Consistent marginals for the spin-1 XYZ J₁–J₂ chain

Each site n ∈ ℤ has a spin Sₙ of length 1 (ħ = 1), and

H = Σₙ [−SˣₙSˣₙ₊₁ − 0.5 SʸₙSʸₙ₊₁ − 1.5 SᶻₙSᶻₙ₊₁ − 0.75 SˣₙSˣₙ₊₂ − 0.375 SʸₙSʸₙ₊₂ − 1.125 SᶻₙSᶻₙ₊₂].

Bound the ground-state energy per site, e, by requiring a cluster's density matrix to look translation invariant.

Gaps and percentages come from the printed, rounded numbers.

On S₁…S₄, sharing each term equally among its copies gives

K = −(1/3) (Sˣ₁Sˣ₂ + Sˣ₂Sˣ₃ + Sˣ₃Sˣ₄) − (1/6) (Sʸ₁Sʸ₂ + Sʸ₂Sʸ₃ + Sʸ₃Sʸ₄) − (1/2) (Sᶻ₁Sᶻ₂ + Sᶻ₂Sᶻ₃ + Sᶻ₃Sᶻ₄) − (3/8) (Sˣ₁Sˣ₃ + Sˣ₂Sˣ₄) − (3/16) (Sʸ₁Sʸ₃ + Sʸ₂Sʸ₄) − (9/16) (Sᶻ₁Sᶻ₃ + Sᶻ₂Sᶻ₄),

whose translates add up to H. The sectors of K begin at −2.655831 for even parity of the number of steps down from all spins up and −2.100 for odd. So e ≥ −2.65584 (bounds are verified and rounded outwards). Averaged over translations, the true state has the same reduced density matrix (marginal) on S₁S₂S₃ and S₂S₃S₄, and minimizing ⟨K⟩ under that condition raises the bound to −2.65434. To see what matters, each row below requires one more operator to have the same mean on all its copies in the cluster. Each was picked for its gain and simplicity, from up to 13 tried at that step. Any last rows that gained almost nothing are left out.

operator | copies' means in the previous optimal density matrix | e ≥ | part of the full gain so far
(Sᶻₙ)²(Sᶻₙ₊₁)² | 0.977, 0.974, 0.977 | −2.65448 | 91%
SˣₙSˣₙ₊₁(Sˣₙ₊₂)² | 0.055, 0.058 | −2.65444 | 93%

The multipliers of these conditions add terms that cancel between translates. Rounded, they give the certificate

K′ = −0.34 Sˣ₁Sˣ₂ − 0.32 Sˣ₂Sˣ₃ − 0.34 Sˣ₃Sˣ₄ − 0.16 Sʸ₁Sʸ₂ − 0.18 Sʸ₂Sʸ₃ − 0.16 Sʸ₃Sʸ₄ − 0.5 Sᶻ₁Sᶻ₂ − 0.5 Sᶻ₂Sᶻ₃ − 0.5 Sᶻ₃Sᶻ₄ − 0.375 Sˣ₁Sˣ₃ − 0.375 Sˣ₂Sˣ₄ − 0.1875 Sʸ₁Sʸ₃ − 0.1875 Sʸ₂Sʸ₄ − 0.5625 Sᶻ₁Sᶻ₃ − 0.5625 Sᶻ₂Sᶻ₄ + 0.34 (Sᶻ₁)²(Sᶻ₂)² − 0.8 (Sᶻ₂)²(Sᶻ₃)² + 0.46 (Sᶻ₃)²(Sᶻ₄)² − 0.02 Sˣ₁Sˣ₂(Sˣ₃)² + 0.02 Sˣ₂Sˣ₃(Sˣ₄)².

The sectors of K′ begin at −2.654522 for even parity and −2.276 for odd. So e ≥ −2.65453. The last row's −2.65444 uses the multipliers before rounding, and the full −2.65434 uses all the conditions, in separate certificates.

Matrix-product states of bond dimension χ give e ≤ −2.6400 (χ = 2) and −2.6408 (χ = 4 to 32). The best product state found has −2.6250, so the correlation energy is about 0.0158. The table's three lower bounds impose no condition, equal means for the terms of H, and equal marginals. The gap from the third to −2.6408 is given relative to the correlation energy.

cluster | states | no condition | terms of H | marginals | gap | time
S₁S₂S₃ | 27 | −2.678 | −2.678 | −2.678 | 235% | 0.4 s
S₁…S₄ | 81 | −2.65584 | −2.655 | −2.65434 | 86% | 0.07 s
S₁…S₅ | 243 | −2.6491 | −2.6457 | −2.6455 | 30% | 2 s

Hence −2.6455 ≤ e ≤ −2.6408. The lower bound comes from the marginals on S₁…S₅, by a separate certificate that is not printed. On S₁…S₅, operators outside H close 4% of the gap left at −2.6457.

uncertified mean | optimum on 4 spins | on 5 | trial state
SˣₙSˣₙ₊₁ | 0.078 | 0.059 | 0.045
SʸₙSʸₙ₊₁ | −0.054 | −0.044 | −0.037
SᶻₙSᶻₙ₊₁ | 0.975 | 0.984 | 0.990
SˣₙSˣₙ₊₂ | 0.091 | 0.053 | 0.034
SʸₙSʸₙ₊₂ | −0.070 | −0.037 | −0.027
SᶻₙSᶻₙ₊₂ | 0.977 | 0.983 | 0.990
(Sᶻₙ)²(Sᶻₙ₊₁)² | 0.977 | 0.985 | 0.991
SˣₙSˣₙ₊₁(Sˣₙ₊₂)² | 0.056 | 0.035 | 0.025

The optimum has entropy under 0.01 bits on S₁…S₄ but 1.09 on S₁S₂S₃, a drop that no translation-invariant state can have. On S₁…S₅ the drop is 1.1 bits.

With coefficient g on O = SᶻₙSᶻₙ₊₂, equal marginals within S₁…S₄ and freshly optimized trial states with χ ≤ 16 give:

g | e ≥ | e ≤ | product state | gap | ⟨O⟩ at the optimum | in the trial state
−0.28125 | −1.901 | −1.824 | −1.781 | 179% | 0.593 | 0.822
−0.5625 | −2.120 | −2.088 | −2.062 | 123% | 0.894 | 0.968
−1.125 | −2.65434 | −2.6408 | −2.6250 | 86% | 0.977 | 0.990
−1.6875 | −3.2082 | −3.1991 | −3.1875 | 78% | 0.990 | 0.995
−2.25 | −3.7662 | −3.7592 | −3.7500 | 76% | 0.994 | 0.997